Effective mass along ∇x from the ground state's density, in a base-centred orthorhombic lattice with space group Cmm2

In the infinite continuum, H = −∇² + (∇²√ρ)/√ρ has ground state √ρ, where

ρ = 1 − 0.2 C₁ − 0.2 C₂ − 0.7 C₃
C₁ = cos z
C₂ = sin z
C₃ = cos x cos y cos z

The coordinates are the phases of the reciprocal basis vectors, in which ∇² = ∂x² + 1.5∂y² + 2∂z². For small k along ∇x the lowest band is φ|k|². Bound φ = m/m*, which is also a mean-field condensate's superfluid fraction at this density.

Bounds are rounded outwards (lower ones down, upper ones up). Percentages come from the printed numbers.

For periodic u, the state √ρ exp(iκ(x + u)) has energy κ²J, where J = ⟨ρ|∇(x + u)|²⟩ is a mean over the cell. The best u is exact to order κ², so φ = min J. Subdividing the cell proves 0.07 ≤ ρ ≤ 1.93, so φ ≥ 0.07. By Cauchy–Schwarz, any conserved current also gives a lower bound. A uniform one gives φ ≥ 1/⟨1/ρ⟩ ≥ 0.85, and straight streamlines (Leggett) the mean of each line's harmonic mean, φ ≥ 0.92. At fixed x, ρ averages to 1, so no u(x) improves on φ ≤ 1.

Any u has a residual r = ∇·ρ∇(x + u), and correcting it would lower J by exactly ⟨r (−∇·ρ∇)⁻¹ r⟩. Replacing ρ there by its extremes puts the minimum between J − R/0.07 and J − R/1.93, where R = ⟨r (−∇²)⁻¹ r⟩. These eight waves are needed, with −∇²f = tf:

wave | t | mean square
f₁ = sin x cos y cos z | 4.5 | 1/8
f₂ = sin x cos y | 2.5 | 1/4
f₃ = sin 2x | 4 | 1/2
f₄ = sin 2x cos 2y | 10 | 1/4
f₅ = sin x cos y sin 2z | 10.5 | 1/8
f₆ = sin x cos y cos 2z | 10.5 | 1/8
f₇ = sin 2x cos 2z | 12 | 1/4
f₈ = sin 2x cos 2y cos 2z | 18 | 1/8

∇x·∇C₁ = 0, ∇x·∇C₂ = 0 and ∇x·∇C₃ = −f₁. So u = 0 has r = 0.7 f₁ and R = 0.7²×(1/8)/4.5 ≈ 0.01361, giving 0.805 ≤ φ ≤ 0.993, which gains nothing from below. Next vary u in f₁.

−∇·(C₁∇f₁) = (5/4) f₂ + (13/4) f₆
−∇·(C₂∇f₁) = (13/4) f₅
−∇·(C₃∇f₁) = (1/4) f₃ + (5/8) f₄ + (3/4) f₇ + (9/8) f₈

With coefficient c₁, J = 1 − 0.175 c₁ + 0.5625 c₁². Near its minimum, u = 0.16 f₁ has J ≈ 0.9864 and
r = −0.02 f₁ + 0.04 f₂ + 0.028 f₃ + 0.07 f₄ + 0.104 f₅ + 0.104 f₆ + 0.084 f₇ + 0.126 f₈.
Then R ≈ 0.000906 (its largest parts being 18% from f₂, 16% from f₇ and 14% from f₆), so 0.973 ≤ φ ≤ 0.986. The best u has the symmetry of ∇x·∇ρ, and all such waves up to a cutoff give:

symmetrized waves in u | J ≤ | φ ≥ | φ ≤ | width/(1 − φ) | time
4 with t ≤ 4.5 | 0.9862 | 0.9770 | 0.9859 | 61% | 0.9 ms
10 with t ≤ 10.5 | 0.9858 | 0.9812 | 0.9856 | 30% | 0.8 ms
24 with t ≤ 18 | 0.98540 | 0.98453 | 0.98537 | 5.7% | 0.9 ms
54 with t ≤ 30.5 | 0.98532 | 0.98514 | 0.98532 | 1.2% | 1 ms
121 with t ≤ 54 | 0.985301 | 0.985266 | 0.985300 | 0.23% | 2 ms
272 with t ≤ 92 | 0.9852962 | 0.9852916 | 0.9852960 | 0.030% | 6 ms
560 with t ≤ 150 | 0.98529552 | 0.98529503 | 0.98529550 | 0.0032% | 34 ms

So 1.01492394 ≤ m*/m ≤ 1.01492444. Second order in ρ − 1 gives 1 − 0.01361, which is provably too high, by about 7.4% of 1 − φ. Along ∇y, φ lies in [0.9777, 0.9778], so that direction is heavier. Along ∇z, φ lies in [0.9260, 0.9261], so that direction is heavier.

Changing the modulation gives:

ρ | second order | certified φ
1 − 0.1 C₁ − 0.1 C₂ − 0.35 C₃ | 0.9966 | [0.9965, 0.9966]
1 − 0.2 C₂ − 0.7 C₃ | 0.9864 | [0.9857, 0.9858]
1 − 0.2 C₁ − 0.7 C₃ | 0.9864 | [0.9854, 0.9855]
1 − 0.2 C₁ − 0.2 C₂ | 1 | 1